Is there a bond in the 9iσ state of BH⁵⁺?

An electron in ℝ³ has H = −½Δ − 5/r_A − 1/r_B in atomic units, with A and B fixed R apart. In ξ = (r_A+r_B)/R and η = (r_B−r_A)/R, the level that becomes 9i in the united atom, 9iσ, has axial angular momentum m = 0, 2 nodes in ξ and 6 nodes in η. With its energy E(R), does W = E + 5/R have a well, or dip under its limit at infinite R?

Bounds are rounded outwards (lower ones down, upper ones up), with distances after "good to" rounded up. The percentage and the limit on t come from the printed numbers, and are rounded down.

The levels 3sσ, 4pσ, … differ only in η nodes and never cross. At large R the first 6 go to A's n = 3 to 8, so 9iσ ends at −25/162 on A, with n = 9 and parabolic numbers n₁ = 2, n₂ = 6. There W ≈ −25/162 + 4/R − 54/(5R²) − 648/(25R³) (uncertified), which repels at long range through the charges 1 and 4 of the fragments.

With E = −2p²/R², 2r_Ar_B(H−E) is the sum of X = −∂(ξ²−1)∂ + p²(ξ²−1) − 6Rξ on ξ > 1 and Y = −∂(1−η²)∂ + p²(1−η²) − 4Rη on |η| < 1. X's third eigenvalue α and Y's seventh β grow with p and cancel at the level, so 9iσ lies above a trial energy exactly when α + β > 0 there. On Laguerre and Legendre series, X and Y are diagonal plus a sum of squares. Dropping the squares beyond a cut gives exact floors under α and β, and zeroing the coefficients beyond it gives ceilings. At R = 29, cuts at N Laguerre and L Legendre terms give:
N | L | W ≥ | W ≤ | above −25/162?
4 | 8 | −0.364 | 0.010 | undecided
4 | 10 | −0.227 | −0.011 | undecided
4 | 12 | −0.122 | −0.017 | yes
4 | 14 | −0.078 | −0.022 | yes
5 | 16 | −0.036 | −0.029 | yes
6 | 18 | −0.032 | −0.030 | yes

By the virial theorem the product RE falls as R grows, with slope −⟨−½Δ⟩. So a floor under E at R keeps W ≥ −25/162 inwards as far as (RE + 5)/(−25/162). From R = 150:
E(150) ≥ −0.162, so RW ≥ 150×(−0.162) + 5 = −19.3, good to 126.
E(126) ≥ −0.163, so RW ≥ 126×(−0.163) + 5 = −15.538, good to 101.
E(101) ≥ −0.166, so RW ≥ 101×(−0.166) + 5 = −11.766, good to 77.
E(77) ≥ −0.17, so RW ≥ 77×(−0.17) + 5 = −8.09, good to 53.
E(53) ≥ −0.178, so RW ≥ 53×(−0.178) + 5 = −4.434, good to 29.
E(29) ≥ −0.204, so RW ≥ 29×(−0.204) + 5 = −0.916, good to 6.
E(6) ≥ −0.233, so RW ≥ 6×(−0.233) + 5 = 3.602, which isn't negative.
These 7 steps (60 ms) prove W ≥ −25/162 for all R ≤ 150. They exclude neither a well above −25/162 nor one beyond 150. The 4/R alone would allow steps of 4/(25/162) ≈ 25.9; the first is 24, and the shortest but the last 23.

At R = 29, E ≤ −0.2030 lies at least 0.0486 under −25/162, which is at least 28.1% of the repulsion 5/29. Multiplying both charges by t and dividing R by t multiplies E by t² and the repulsion by t³, so 9iσ would dip under its limit for t < 0.281.